Temple and Lehmann bounds for a potential that changes its power in the p wave

In the continuum in three dimensions, H = −∇² + V(r) (ħ = 1, mass ½), with V(r) = 30(1 + r²)^(3/2). Bound the lowest level E with ℓ = 1, using N-term polynomials in r times r² e^(−5r) or in r² times r² e^(−3.5r²) as reduced radial functions. Errors are relative to the kinetic energy.

Bounds are rounded outwards (lower ones down, upper ones up), and Temple's parameter ρ is rounded down. Errors and the gap come from the printed numbers.

Temple's bound, E ≥ ⟨H⟩ − σ²/(ρ − ⟨H⟩) with σ² = ⟨H²⟩ − ⟨H⟩², follows from (H − E)(H − ρ) ≥ 0. It needs a ρ above ⟨H⟩ and no higher than the rest of this sector's spectrum. Interval arithmetic shows V ≥ 26.51 + 57.0025r². That harmonic potential, a constant plus b²r² with b = 7.55, adds b(4n + 5) to that constant for n nodes. It therefore has its second level at 26.51 + 7.55·9 ≈ 94.46, so take ρ = 94.46. For reference, node counting gives 65.3466844 < E < 65.3466846, with a kinetic energy near 18.4. The tables give the N-term Ritz upper bound, that state's variance and Temple bound, and Lehmann's lower bound. Brackets give errors from the middle of the node count's interval.

For u = r² e^(−5r), Hu/u = 20/r − 25 + 30(1 + r²)^(3/2). ⟨1/r⟩ = 5/2 = 2.5 and ⟨(1 + r²)^(3/2)⟩ ≈ 1.506242, so ⟨H⟩ ≈ 70.1873. The square is 400/r² − 1000/r + 625 + 900(1 + r²)³ + 1200(1 + r²)^(3/2)/r − 1500(1 + r²)^(3/2), so ⟨H²⟩ ≈ 3333.33 − 2500.00 + 625.00 + 2299.68 + 3986.02 − 2259.36 ≈ 5484.7 and σ² ≈ 558.4. Temple subtracts 558.4/24.27 ≈ 23.01.
With u normalized and ru added, the matrices of 1, H and H² are S ≈ [[1, 0.5], [0.5, 0.3]], H ≈ [[70.1873, 33.438], [33.438, 21.5171]] and G ≈ [[5484.67, 2284.62], [2284.62, 1676.23]]. From the unrounded entries, Ritz's equation is λ² − 182.706λ + 7842.54 ≈ 0. Lehmann's bound, the best Temple bound in the span, is the root below ρ of det(G − ρH − λ(H − ρS)), here λ² − 310.141λ + 14427.5 ≈ 0.
N | Ritz | its σ² | its Temple bound | Lehmann
1 | 70.2 (26%) | 558 | 47.1 (99%) | 47.1 (99%)
2 | 69.0 (20%) | 331 | 55.9 (51%) | 56.9 (46%)
3 | 65.87 (2.8%) | 98.3 | 62.4 (16%) | 63.9 (7.9%)
4 | 65.80 (2.5%) | 103 | 62.2 (17%) | 64.0 (7.3%)
6 | 65.383 (0.20%) | 15.7 | 64.84 (2.8%) | 65.16 (1.0%)
8 | 65.364 (0.094%) | 9.18 | 65.04 (1.7%) | 65.246 (0.55%)
At N = 8 (1.2 s), the Ritz state's innermost 1% of probability carries 17% of σ², and its outermost 1% carries 75%.

For u = r² e^(−3.5r²), Hu/u = 35 − 49r² + 30(1 + r²)^(3/2). ⟨r²⟩ = 5/14 ≈ 0.3571429 and ⟨(1 + r²)^(3/2)⟩ ≈ 1.596993, so ⟨H⟩ ≈ 65.40979. The square is 1225 − 3430r² + 2401r⁴ + 900(1 + r²)³ + 2100(1 + r²)^(3/2) − 2940r²(1 + r²)^(3/2), so ⟨H²⟩ ≈ 1225.000 − 1225.000 + 428.750 + 2449.745 + 3353.685 − 1951.382 ≈ 4280.798 and σ² ≈ 2.357. Temple subtracts 2.357/29.05 ≈ 0.08114.
Adding r²u gives S ≈ [[1, 0.357143], [0.357143, 0.178571]], H ≈ [[65.4098, 23.6621], [23.6621, 13.4751]] and G ≈ [[4280.8, 1578.3], [1578.3, 1056.21]]. From the unrounded entries, Ritz's equation is λ² − 161.77638λ + 6301.5376 ≈ 0. Lehmann's is λ² − 171.65325λ + 6946.6058 ≈ 0.
N | Ritz | its σ² | its Temple bound | Lehmann
1 | 65.410 (0.34%) | 2.36 | 65.328 (0.10%) | 65.328 (0.10%)
2 | 65.3524 (0.031%) | 0.351 | 65.3403 (0.035%) | 65.3423 (0.024%)
3 | 65.34702 (0.0018%) | 0.03232 | 65.34590 (0.0043%) | 65.34594 (0.0040%)
4 | 65.34668510 (3.3×10⁻⁶%) | 0.000100 | 65.3466816 (0.000016%) | 65.3466817 (0.000015%)
At N = 4, the Ritz state's innermost 1% of probability carries under 1% of σ², and its outermost 1% carries 90%. The node count's ρ = 95.9 would take Lehmann's bound to 65.3466824 (0.000011%).

With ρ = 94.46, the tables give at best 65.3466817 ≤ E ≤ 65.34668510, a gap of 0.000018%.